Bosons at fillings 1, 3 and 6 of the lowest Landau level, with Yukawa repulsion and a contact force

Spinless bosons on the infinite plane are confined to the lowest Landau level, with ν particles per flux quantum. Lengths are in magnetic lengths. The pair potential is v(r) = 5 exp(−0.3r)/r, with transform v̂(k) = 5 × 2π/√(k² + 0.09). A contact force adds the pseudopotential V₀ = 1. We bound ε, the least interaction energy per particle less the uniform mean field, in this projected model.

Bounds are rounded outwards: lower ones and their terms down, and upper ones (the trial states' energies) up. Gaps and percentages come from the printed numbers.

The guiding centres Rⱼ have a structure factor s = ⟨|Σⱼ exp(ik·Rⱼ)|²⟩/N ≥ 0, averaged over angles and without the mean density's peak. Write x = k² and [f] = ∫s f exp(−x/2) dx. A particle has on average aₘ = 2ν − 2(−1)ᵐ + [Lₘ] ≥ 0 partners of relative angular momentum m, with Laguerre's Lₘ(x). The statistics make aₘ = 0 for odd m. With U = 1 + v̂/(4π), ε = ε₀ + [U]/2, where ε₀ = −½∫U exp(−x/2) dx = −3.505, rounded down. Since s ≥ 0, any W ≤ U has [W] ≤ [U]. A certificate is a W whose moment the constraints bound from below. Interval arithmetic proves each inequality for all x > 0.

ν = 1.
W = −0.446L₁ + 0.084L₃ + 0.051L₄ + 0.019L₅ = −0.292 − 0.105x + 0.748x²/2 − 0.478x³/6 + 0.146x⁴/24 − 0.019x⁵/120 ≤ U

x | 0.5 | 1 | 2 | 4 | 6.5 | 10 | 14
U | 4.255 | 3.395 | 2.729 | 2.236 | 1.974 | 1.787 | 1.666
W | −0.261 | −0.097 | 0.449 | 1.569 | 1.971 | 1.391 | 1.479

So [W] = 0.788 + 0.584ν + 0.051a₄, and ε ≥ −3.505 + 0.686 = −2.819.

ν = 3.
W = −0.35L₁ + 0.05L₃ = −0.3 + 0.2x + 0.15x²/2 − 0.05x³/6 ≤ U

x | 0.5 | 1 | 2 | 4 | 7.4 | 10 | 15
U | 4.255 | 3.395 | 2.729 | 2.236 | 1.913 | 1.787 | 1.644
W | −0.182 | −0.033 | 0.333 | 1.167 | 1.910 | 0.867 | −8.550

So [W] = 0.6 + 0.6ν, and ε ≥ −3.505 + 1.200 = −2.305.

ν = 6. Use the same certificate.

So [W] = 0.6 + 0.6ν, and ε ≥ −3.505 + 2.100 = −1.405.

From above, a condensate with one vortex in each cell of area 2π has ε = νΣU(G²) exp(−G²/2), over nonzero reciprocal vectors. The triangular lattice's first shells, of six each, have G² = 4π/√3 times 1, 3 and 4, where U = 1.922, 1.535 and 1.463. The table sums all shells, unrounded. Laughlin's 1/p state has aₘ = 0 for m < p, so its energy is at most the largest that the constraints then allow.

State | ν = 1 | ν = 3 | ν = 6
triangular vortex lattice | 0.31 | 0.93 | 1.85
square vortex lattice | 0.36 | 1.08 | 2.15
domains of Laughlin's 1/2 and a vortex lattice | 1.30 (lattice at ν = 5/4) | 2.91 (lattice at ν = 13/4) | –

Optimized lower bounds follow, first from the pair constraints up to a given m, and last with one group of them left out.

Constraints | ν = 1 | ν = 3 | ν = 6 | Time
s ≥ 0 alone | −3.51 | −3.51 | −3.51 | –
m ≤ 1 | −3.51 | −3.51 | −3.51 | 0.01 s
m ≤ 3 | −2.91 | −2.31 | −1.41 | 0.03 s
m ≤ 5 | −2.82 | −2.22 | −1.31 | 0.04 s
m ≤ 7 | −2.82 | −2.22 | −1.31 | 0.07 s
m ≤ 11 | −2.81 | −2.20 | −1.28 | 0.07 s
m ≤ 15 | −2.80 | −2.20 | −1.28 | 0.1 s
m ≤ 19 | −2.80 | −2.20 | −1.28 | 0.1 s
m ≤ 19 without the statistics' zeros | −3.51 | −3.51 | −3.51 | –
m ≤ 19 without aₘ ≥ 0 | −2.90 | −2.28 | −1.36 | –

With gaps relative to |ε₀|:
At ν = 1, −2.80 ≤ ε ≤ 0.31 (89%).
At ν = 3, −2.20 ≤ ε ≤ 0.93 (89%).
At ν = 6, −1.28 ≤ ε ≤ 1.85 (89%).

The first amplitudes at the relaxations' optima are uncertified, and 0 means under 0.0005.

m | 0 | 2 | 4 | 6
pseudopotential Vₘ | 4.26 | 0.702 | 0.367 | 0.233
ν = 1: aₘ with pair constraints | 0.72 | 7.38 | 0 | 4.36
in the best trial state | 2.32 | 6.13 | 0 | 8.57
ν = 3: aₘ with pair constraints | 5.35 | 19.71 | 0 | 20.59
in the best trial state | 6.96 | 18.39 | 0 | 25.71
ν = 6: aₘ with pair constraints | 12.30 | 38.12 | 0 | 46.07
in the best trial state | 13.92 | 36.79 | 0 | 51.43